A Jastrow factor for the transverse-field Ising model on the complete bipartite graph of 2 + 3 sites

Each site has a spin ½ with Pauli matrices X, Y, Z, and a string is a product of these. Enclose the lowest eigenvalue E₀ of
  H = −2Z₁Z₃ − 2Z₁Z₄ − 2Z₁Z₅ − 2Z₂Z₃ − 2Z₂Z₄ − 2Z₂Z₅ − X₁ − X₂ − 5X₃ − 5X₄ − 5X₅

Bounds are rounded outwards (lower ones down, upper ones up). Percentages come from the rounded numbers as printed.

Call a bond broken if its ZZ term is positive, and let ψ be the product of a factor x for each broken bond. No off-diagonal element of H is positive, so the least value of Hψ/ψ is a lower bound (Barta). Flipping a spin multiplies ψ by x for each of its bonds that breaks, and by 1/x for each that heals. Divide the size of each ZZ coupling into shares for its first and second site. Then Hψ/ψ is a sum over sites of a field term, the coefficient of X times those factors, and a bond term, the shares of the broken bonds minus those of the others. Each site can be minimized separately. Take
bond | x | shares of its two sites
1–3 | 3/4 | 1/2, 3/2
1–4 | 3/4 | 1/4, 7/4
1–5 | 3/4 | 1/4, 7/4
2–3 | 3/4 | 1/2, 3/2
2–4 | 3/4 | 1/4, 7/4
2–5 | 3/4 | 1/4, 7/4
Each line names a site's bonds, and gives its field term plus its bond term for every pattern, in binary order with 1 for broken (00, 01, 10, 11 for two bonds):
  sites 1 (1–3, 1–4, 1–5) and 2 (2–3, 2–4, 2–5), x = (3/4, 3/4, 3/4), shares (1/2, 1/4, 1/4): −27/64 − 1, −3/4 − 1/2, −3/4 − 1/2, −4/3, −3/4, −4/3 + 1/2, −4/3 + 1/2, −64/27 + 1; least −91/64
  site 3 (1–3, 2–3), x = (3/4, 3/4), shares (3/2, 3/2): −45/16 − 3, −5, −5, −80/9 + 3; least −53/9
  sites 4 (1–4, 2–4) and 5 (1–5, 2–5), x = (3/4, 3/4), shares (7/4, 7/4): −45/16 − 7/2, −5, −5, −80/9 + 7/2; least −101/16
So E₀ ≥ −91/64 − 91/64 − 53/9 − 101/16 − 101/16 = −6151/288 ≥ −21.3577.

For an upper bound, take these blocks side by side (unnormalized, with Z = 1 on ↑):
  6|↑⟩ + |↓⟩ on site 1, with ⟨X₁⟩ = 12/37, ⟨Z₁⟩ = 35/37
  6|↑⟩ + |↓⟩ on site 2, with ⟨X₂⟩ = 12/37, ⟨Z₂⟩ = 35/37
  2|↑⟩ + |↓⟩ on site 3, with ⟨X₃⟩ = 4/5, ⟨Z₃⟩ = 3/5
  2|↑⟩ + |↓⟩ on site 4, with ⟨X₄⟩ = 4/5, ⟨Z₄⟩ = 3/5
  2|↑⟩ + |↓⟩ on site 5, with ⟨X₅⟩ = 4/5, ⟨Z₅⟩ = 3/5
A term's mean is the product of its parts' means in the blocks. This gives ⟨H⟩ = −2·(35/37)·(3/5) − 2·(35/37)·(3/5) − 2·(35/37)·(3/5) − 2·(35/37)·(3/5) − 2·(35/37)·(3/5) − 2·(35/37)·(3/5) − 12/37 − 12/37 − 5·(4/5) − 5·(4/5) − 5·(4/5) = −720/37 ≤ −19.4594.

Hence −21.3577 ≤ E₀ ≤ −19.4594, a gap of 9.8% of the trial energy's depth below the spectrum's mean (at 0). Numerically (uncertified) E₀ ≈ −19.8112, so the lower bound has 81% of the slack.